Weighted clusters for the spin-1/2 Heisenberg model in a field on the Union Jack lattice, J = (1, 1), h = 0.8

Spins 1/2 sit on the infinite Union Jack lattice (the dual of the tiling 4.8²). Its 2D cell has two sites (A, B), and A(1,0) is A shifted by (1,0) cells. Each cell's six bonds form two symmetry classes:
class 1, J₁ = 1: A–A(1,0), A–A(0,1) (making a connected net)
class 2, J₂ = 1: A–B, A–B(1,0), A–B(0,−1), A–B(1,−1) (making a connected net)
H = Σ J Sᵢ·Sⱼ − h Σ Sᶻᵢ counts each bond once, with h = 0.8 and ħ = 1. Bound the ground-state energy per site, e.

Bounds are rounded outwards (lower ones down, upper ones up), and the levels in the term-by-term sum down. Unless stated otherwise, gaps and percentages come from the printed numbers.

Let c₁, c₂ be the means of ⟨S·S⟩ over each class and m(A), m(B) those of ⟨Sᶻ⟩ over each letter's sites. Then e = c₁ + 2c₂ − 0.4 m(A) − 0.4 m(B). Let each bond take the field 0.1 |J| from an A site and 0.2 |J| from a B site. One bond splits by its total Sᶻ, with levels −0.75, 0.25, 0.15, 0.35 in class 1; −0.25 ± √0.2525, 0.1, 0.4 in class 2. Term by term, e ≥ −0.75 − 2 × 0.7525 = −2.2550.

Any state bounds e from above. These repeat a unit along the given cell vectors, perhaps with commuting or disjoint gates on top, so that interval arithmetic can evaluate them on the infinite lattice.
optimized unit | repeated by | e ≤
four unentangled spins | (1,1) (1,−1) | −0.495 + 10⁻⁶
four spins with 12 commuting gates exp(−iθSᶻSᶻ), one a bond, in local axes | (1,1) (1,−1) | −0.5991
one 16-site cluster | (2,−2) (1,3) | −0.5832
one 16-site cluster joined by three 4-site gates | (2,2) (2,−2) | −0.6127

For Anderson's cluster bound, spread one cell's total couplings, 2 for c₁, 4 for c₂, −0.8 for m(A) and −0.8 for m(B), over the matching terms in a cluster, to make an operator W. Averaged over its symmetry copies, ⟨W⟩ = 2e in the ground state, so e ≥ λ/2 for its lowest eigenvalue λ. The weights can be tuned, and other terms added with weights that cancel over equivalent places, since neither changes that average. These are six of 50 clusters tried with tuned weights, each the best trade-off of bound and simplicity in its size range, except V, picked as a weaker contrast:
I, B with its four neighbours: B, A, A(−1,0), A(0,1), A(−1,1)
II, A with six of its eight neighbours: A, A(−1,0), B, B(0,−1), A(0,1), A(0,−1), A(1,0)
III, A with its eight neighbours: A, B, B(1,0), B(0,−1), B(1,−1), A(1,0), A(−1,0), A(0,1), A(0,−1)
IV, B with its four neighbours and seven further sites: B, A(−1,1), A, A(−1,0), A(0,1), B(−1,1), B(−1,0), B(0,1), A(−2,1), A(−1,2), A(−2,0), A(0,2)
V, a class-1 square with eight of its 17 neighbours: A, A(1,0), A(1,1), A(0,1), B, B(2,0), B(1,1), B(1,−1), B(0,1), B(0,−1), B(2,1), B(2,−1)
VI, a class-1 bond with its twelve neighbours: A, A(1,0), B(1,0), B(1,−1), A(−1,0), A(2,0), A(0,1), A(0,−1), A(1,1), A(1,−1), B, B(0,−1), B(2,0), B(2,−1)

The table has certified lower bounds on e, with the number of free weights in brackets. The gap is from a row's best bound to the best trial state's energy, relative to that energy's magnitude, 0.6127.
cluster | sites | bonds by class | equal weights | tuned weights | added pair terms | added three-site terms | gap | seconds
I | 5 | 4+4 | −0.7795 | none free | none free | none free | 27% | <0.1
II | 7 | 4+6 | −0.9231 | −0.7521 (7) | −0.7409 (21) | −0.7192 (59) | 17% | 0.7
III | 9 | 4+12 | −0.8385 | −0.6875 (2) | −0.6854 (4) | −0.6804 (8) | 11% | 2
IV | 12 | 10+15 | −0.7716 | −0.6711 (18) | −0.6634 (74) | not run | 8.3% | 8
V | 12 | 4+12 | −0.8640 | −0.7688 (2) | −0.7647 (8) | −0.7477 (26) | 22% | 5
VI | 14 | 9+20 | −0.7534 | −0.6662 (10) | −0.6597 (42) | not run | 7.7% | 14
On VI, tuned weights close 62% of the gap from −0.7534 and added pair terms 4.6%. The 9 sites of III beat the 12 of V by 0.0673.

Number the sites of VI from 1 to 14. Each row's terms share its weight evenly.
for | terms | equal weight | mean in a ground state of that W | tuned weight
c₁ | 1–2 | 2/9 | −0.116 | 0.512
c₁ | 1–5, 2–6 | 4/9 | −0.195 | 0.448
c₁ | 1–7, 1–8, 2–9, 2–10 | 8/9 | −0.239 | 0.974
c₁ | 7–9, 8–10 | 4/9 | −0.347 | 0.066
c₂ | 1–3, 1–4, 2–3, 2–4 | 0.8 | −0.217 | 1.662
c₂ | 1–11, 1–12, 2–13, 2–14 | 0.8 | 0.002 | 0.866
c₂ | 3–7, 3–9, 4–8, 4–10 | 0.8 | −0.120 | 0.897
c₂ | 5–11, 5–12, 6–13, 6–14 | 0.8 | −0.405 | 0.292
c₂ | 7–11, 8–12, 9–13, 10–14 | 0.8 | −0.348 | 0.283
m(A) | 1, 2 | −0.2 | −0.157 | −0.412
m(A) | 5, 6 | −0.2 | −0.086 | −0.038
m(A) | 7, 8, 9, 10 | −0.4 | −0.064 | −0.35
m(B) | 3, 4 | −4/15 | 0.363 | −0.628
m(B) | 11, 12, 13, 14 | −8/15 | 0.253 | −0.172
Equal weights let c₂ be −0.405 on 5–11 but 0.002 on the equivalent 1–11. Tuning gives these two terms the weights 0.073 and 0.22, and both means become −0.156 in a mixture of the tuned W's lowest states. For total Sᶻ = 0, 1, 2, 3, 4, W's lowest levels are −1.2971, −1.3322, −1.3323, −1.3133, −1.2783, and no other sector goes below the least of them. With these rounded weights, interval Cholesky factorization proves W ≥ −1.3323, so e ≥ −0.6662.

That optimum still tells apart operators that the lattice makes equivalent. Added terms equalize the sets (a), (b) and (c) in turn, each the best of up to four tried, using nine of the 32 further free weights.
set | added terms | mean just before its turn | weight
(a) | SˣSˣ + SʸSʸ on 1–13, 1–14, 2–11, 2–12 | −0.002 | 0.039
(a) | SˣSˣ + SʸSʸ on 3–5, 3–6, 4–5, 4–6 | −0.003 | 0.143
(a) | SˣSˣ + SʸSʸ on 3–8, 3–10, 4–7, 4–9 | −0.009 | 0.021
(a) | SˣSˣ + SʸSʸ on 7–12, 8–11, 9–14, 10–13 | −0.015 | −0.015
(a) | SˣSˣ + SʸSʸ on 7–13, 8–14, 9–11, 10–12 | −0.057 | −0.188
(b) | Sᶻ₁Sᶻ₁₃, Sᶻ₁Sᶻ₁₄, Sᶻ₂Sᶻ₁₁, Sᶻ₂Sᶻ₁₂ | −0.040 | 0.354
(b) | Sᶻ₃Sᶻ₅, Sᶻ₄Sᶻ₅, Sᶻ₃Sᶻ₆, Sᶻ₄Sᶻ₆ | −0.050 | −0.045
(b) | Sᶻ₄Sᶻ₇, Sᶻ₃Sᶻ₈, Sᶻ₄Sᶻ₉, Sᶻ₃Sᶻ₁₀ | −0.051 | −0.149
(b) | Sᶻ₇Sᶻ₁₂, Sᶻ₈Sᶻ₁₁, Sᶻ₉Sᶻ₁₄, Sᶻ₁₀Sᶻ₁₃ | −0.042 | −0.029
(b) | Sᶻ₇Sᶻ₁₃, Sᶻ₈Sᶻ₁₄, Sᶻ₉Sᶻ₁₁, Sᶻ₁₀Sᶻ₁₂ | −0.063 | −0.131
(c) | SˣSˣ + SʸSʸ on 1–9, 1–10, 2–7, 2–8 | 0.159 | −0.119
(c) | SˣSˣ + SʸSʸ on 5–7, 5–8, 6–9, 6–10 | 0.188 | 0.119
The 14 earlier weights are now 0.517, 0.465, 0.98, 0.038, 1.683, 0.904, 0.95, 0.229, 0.234, −0.578, 0.018, −0.24, −0.72, −0.08. With this rounding, W ≥ −1.3237, so e ≥ −0.6619, a gain of 0.0043. With unrounded weights, the three steps bring 54%, 26% and 19% of the gain (99% in all, owing to rounding). The table's −0.6597 comes from a separate certificate, with all 42 free weights tuned to seven decimals.

The best lower bound is the table's entry for VI with added pair terms, whose certificate isn't printed. So −0.6597 ≤ e ≤ −0.6127, which is 0.1177 to 0.1647 below the unentangled state's −0.495. Diagonalizing 16 sites with periods (2,2) (2,−2) gives an uncertified −0.6482.
uncertified mean | optimum of cluster VI | best trial state | difference × coefficient in e
c₁ | −0.2334 | −0.1938 | 0.0396
c₂ | −0.1557 | −0.1514 | 0.0086
m(A) | −0.1135 | −0.1403 | 0.0107
m(B) | 0.4007 | 0.4306 | −0.0120
The last column adds up to 0.0469, which differs from cluster VI's gap of 0.0470 owing to rounding.

Retuning cluster IV, without added terms, at other values of h gives these bounds, beside its uncertified means:
h | e ≥ | c₁ | c₂ | m(A) | m(B)
0.2 | −0.6061 | −0.15 | −0.22 | −0.11 | 0.26
0.4 | −0.6241 | −0.18 | −0.20 | −0.13 | 0.33
0.6 | −0.6461 | −0.20 | −0.19 | −0.13 | 0.37
1 | −0.7012 | −0.28 | −0.13 | −0.10 | 0.43
1.2 | −0.7358 | −0.30 | −0.11 | −0.08 | 0.44
1.6 | −0.8165 | −0.34 | −0.06 | −0.01 | 0.46
Used as a trial state at another h, the original ground state has energy e + (−0.5 m(A) − 0.5 m(B))(h − 0.8), which can't be below that row's bound. Since e ≤ −0.6127, h = 1.6 gives 0.5 m(A) + 0.5 m(B) ≤ (−0.8165 + 0.6127)/(−0.8) ≤ 0.255 and h = 0.2 gives 0.5 m(A) + 0.5 m(B) ≥ (−0.6061 + 0.6127)/0.6 ≥ 0.011.